Bottom of the lowest band, from local energies, in a hexagonal lattice with space group P6cc

A particle in the infinite continuum has H = −∇² + V, where

V = 0.8 C₁ + 0.2 C₂
C₁ = sin 2z
C₂ = [cos(3x − 2y) − cos(3x − y) − cos(2x − 3y) + cos(2x + y) + cos(x − 3y) − cos(x + 2y)] cos z

The coordinates are the phases bᵢ·r of the cell's reciprocal basis, so ∇² = ∂x² + ∂x∂y + ∂y² + 0.5∂z², with energies in units of ħ²b₁²/2m. Reciprocal vectors G = (h, j, l) have integer entries, and |G|² = h² + hj + j² + 0.5l². Bound the least energy E₀, which is measured from V's mean.

Bounds and percentage ranges are rounded outwards (lower limits down, upper ones up). Percentages come from the printed numbers.

Term by term V ≥ −(0.8×1 + 0.2×6) = −2, and subdividing the cell proves V ≥ v = −1.39. To improve on E₀ ≥ −1.39, write H = (∇ + ∇S)†·(∇ + ∇S) + ε, with S real and periodic. Here ε = V + ∇²S − |∇S|² is the local energy of exp(−S). The first term is nonnegative and annihilates exp(−S), so min ε ≤ E₀ ≤ max ε (Barta).

Build S from C₁ and C₂. Each symmetrized wave C below has −∇²C = tC, so its coefficient in ∇Cᵢ·∇Cⱼ is that in CᵢCⱼ times (tᵢ + tⱼ − t)/2.

wave | t | size at most
C₁ | 2 | 1
C₂ | 7.5 | 6
C₃ = cos x + cos y + cos(x − y) | 1 | 3
C₄ = cos 2z | 2 | 1
C₅ = cos(2x − y) + cos(x − 2y) + cos(x + y) | 3 | 3
C₆ = [cos x + cos y + cos(x − y)] cos 2z | 3 | 3
C₇ = [cos(2x − y) + cos(x − 2y) + cos(x + y)] cos 2z | 5 | 3
C₈ = cos(3x − 2y) + cos(3x − y) + cos(2x − 3y) + cos(2x + y) + cos(x − 3y) + cos(x + 2y) | 7 | 6
C₉ = [cos(3x − 2y) − cos(3x − y) − cos(2x − 3y) + cos(2x + y) + cos(x − 3y) − cos(x + 2y)] sin z | 7.5 | 6
C₁₀ = cos 4z | 8 | 1
C₁₁ = [cos(3x − 2y) + cos(3x − y) + cos(2x − 3y) + cos(2x + y) + cos(x − 3y) + cos(x + 2y)] cos 2z | 9 | 6
C₁₂ = [cos(3x − 2y) − cos(3x − y) − cos(2x − 3y) + cos(2x + y) + cos(x − 3y) − cos(x + 2y)] sin 3z | 11.5 | 6
C₁₃ = cos(4x − 2y) + cos(2x − 4y) + cos(2x + 2y) | 12 | 3
C₁₄ = [cos(4x − 2y) + cos(2x − 4y) + cos(2x + 2y)] cos 2z | 14 | 3
C₁₅ = cos 4x + cos 4y + cos(4x − 4y) | 16 | 3
C₁₆ = [cos 4x + cos 4y + cos(4x − 4y)] cos 2z | 18 | 3
C₁₇ = cos(5x − 4y) + cos(5x − y) + cos(4x − 5y) + cos(4x + y) + cos(x − 5y) + cos(x + 4y) | 21 | 6
C₁₈ = [cos(5x − 4y) + cos(5x − y) + cos(4x − 5y) + cos(4x + y) + cos(x − 5y) + cos(x + 4y)] cos 2z | 23 | 6
C₁₉ = cos 5x + cos 5y + cos(5x − 5y) | 25 | 3
C₂₀ = cos(6x − 3y) + cos(3x − 6y) + cos(3x + 3y) | 27 | 3
C₂₁ = [cos 5x + cos 5y + cos(5x − 5y)] cos 2z | 27 | 3
C₂₂ = cos(6x − 4y) + cos(6x − 2y) + cos(4x − 6y) + cos(4x + 2y) + cos(2x − 6y) + cos(2x + 4y) | 28 | 6
C₂₃ = [cos(6x − 3y) + cos(3x − 6y) + cos(3x + 3y)] cos 2z | 29 | 3
C₂₄ = [cos(6x − 4y) + cos(6x − 2y) + cos(4x − 6y) + cos(4x + 2y) + cos(2x − 6y) + cos(2x + 4y)] cos 2z | 30 | 6

C₁² = 1/2 − (1/2) C₁₀, so |∇C₁|² = 1 + C₁₀
C₁C₂ = (1/2) C₉ + (1/2) C₁₂, so ∇C₁·∇C₂ = (1/2) C₉ − (1/2) C₁₂
C₂² = 3/2 − (1/2) C₃ + (3/2) C₄ − (1/2) C₅ − (1/2) C₆ − (1/2) C₇ + (1/2) C₈ + (1/2) C₁₁ − (1/2) C₁₃ − (1/2) C₁₄ − (1/2) C₁₅ − (1/2) C₁₆ + (1/2) C₁₇ + (1/2) C₁₈ − (1/2) C₁₉ − (1/2) C₂₀ − (1/2) C₂₁ + (1/4) C₂₂ − (1/2) C₂₃ + (1/4) C₂₄, so |∇C₂|² = 45/4 − (7/2) C₃ + (39/4) C₄ − 3 C₅ − 3 C₆ − (5/2) C₇ + 2 C₈ + (3/2) C₁₁ − (3/4) C₁₃ − (1/4) C₁₄ + (1/4) C₁₅ + (3/4) C₁₆ − (3/2) C₁₇ − 2 C₁₈ + (5/2) C₁₉ + 3 C₂₀ + 3 C₂₁ − (13/8) C₂₂ + (7/2) C₂₃ − (15/8) C₂₄

For S = s₁C₁ + s₂C₂, ε has mean −s₁² − 11.25 s₂², and its terms include C₁ times 0.8 − 2 s₁ and C₂ times 0.2 − 7.5 s₂.

The coefficients 0.4 and 2/75 would make ∇²S cancel V. Tuned for a term-by-term estimate, S = 0.4 C₁ + 0.027 C₂ gives
ε = −0.16820125 − 0.0025 C₂ + 0.0025515 C₃ − 0.00710775 C₄ + 0.002187 C₅ + 0.002187 C₆ + 0.0018225 C₇ − 0.001458 C₈ − 0.0108 C₉ − 0.16 C₁₀ − 0.0010935 C₁₁ + 0.0108 C₁₂ + 0.00054675 C₁₃ + 0.00018225 C₁₄ − 0.00018225 C₁₅ − 0.00054675 C₁₆ + 0.0010935 C₁₇ + 0.001458 C₁₈ − 0.0018225 C₁₉ − 0.002187 C₂₀ − 0.002187 C₂₁ + 0.001184625 C₂₂ − 0.0025515 C₂₃ + 0.001366875 C₂₄.
The waves add up to at most 0.4145 in size, so E₀ ≥ −0.583.

Tuned for the true minimum, S = 0.29 C₁ + 0.027 C₂ gives
ε = −0.09230125 + 0.22 C₁ − 0.0025 C₂ + 0.0025515 C₃ − 0.00710775 C₄ + 0.002187 C₅ + 0.002187 C₆ + 0.0018225 C₇ − 0.001458 C₈ − 0.00783 C₉ − 0.0841 C₁₀ − 0.0010935 C₁₁ + 0.00783 C₁₂ + 0.00054675 C₁₃ + 0.00018225 C₁₄ − 0.00018225 C₁₅ − 0.00054675 C₁₆ + 0.0010935 C₁₇ + 0.001458 C₁₈ − 0.0018225 C₁₉ − 0.002187 C₂₀ − 0.002187 C₂₁ + 0.001184625 C₂₂ − 0.0025515 C₂₃ + 0.001366875 C₂₄.
Subdivision proves −0.291 ≤ ε ≤ 0.23 everywhere.

Since min ε is concave in S, it can be maximized numerically, and then proved by subdivision. The listed waves join S in order of their terms' sizes in the last ε above. The shortfall is measured from the upper end of −0.1583 ≤ E₀ ≤ −0.1582, which Ritz's method and a Schur complement give in 418 fully symmetric functions (the ground state is positive, so it has that symmetry).

waves in S | rounded coefficients of C₁, C₂ | E₀ ≥ | relative shortfall | time
C₁ and C₂ | 0.30, 0.027 | −0.290 | 83% | 0.2 s
+ C₉, C₁₀ | 0.36, 0.026 | −0.210 | 33% | 0.9 s
+ C₈, C₁₂, C₁₈ | 0.37, 0.026 | −0.201 | 27% | 2.3 s
+ C₃, C₄, C₂₂, C₂₃, C₂₄ | 0.37, 0.026 | −0.191 | 21% | 1.1 s
+ C₅, C₆, C₇, C₁₁, C₁₃, C₁₄, C₁₅, C₁₆, C₁₇, C₁₉, C₂₀, C₂₁ | 0.37, 0.027 | −0.177 | 12% | 1.0 s

Add one wave to C₁ and C₂ and optimize again, for six of the 22 others. C₈ with a rounded coefficient of −0.0016 gives E₀ ≥ −0.281 (removing 6.8% of the shortfall), C₉ with −0.00061 gives −0.281 (6.8%), C₁₀ with −0.015 gives −0.222 (52%), C₁₂ with 0.00037 gives −0.282 (6.1%) and C₁₈ with 0.00026 gives −0.284 (4.6%). C₂₄ removes little or nothing.

Second-order perturbation theory gives −0.8²×(1/2)/2 − 0.2²×(3/2)/7.5 ≈ −0.1680, which is provably too low, by 6.1% to 6.2% of |E₀|.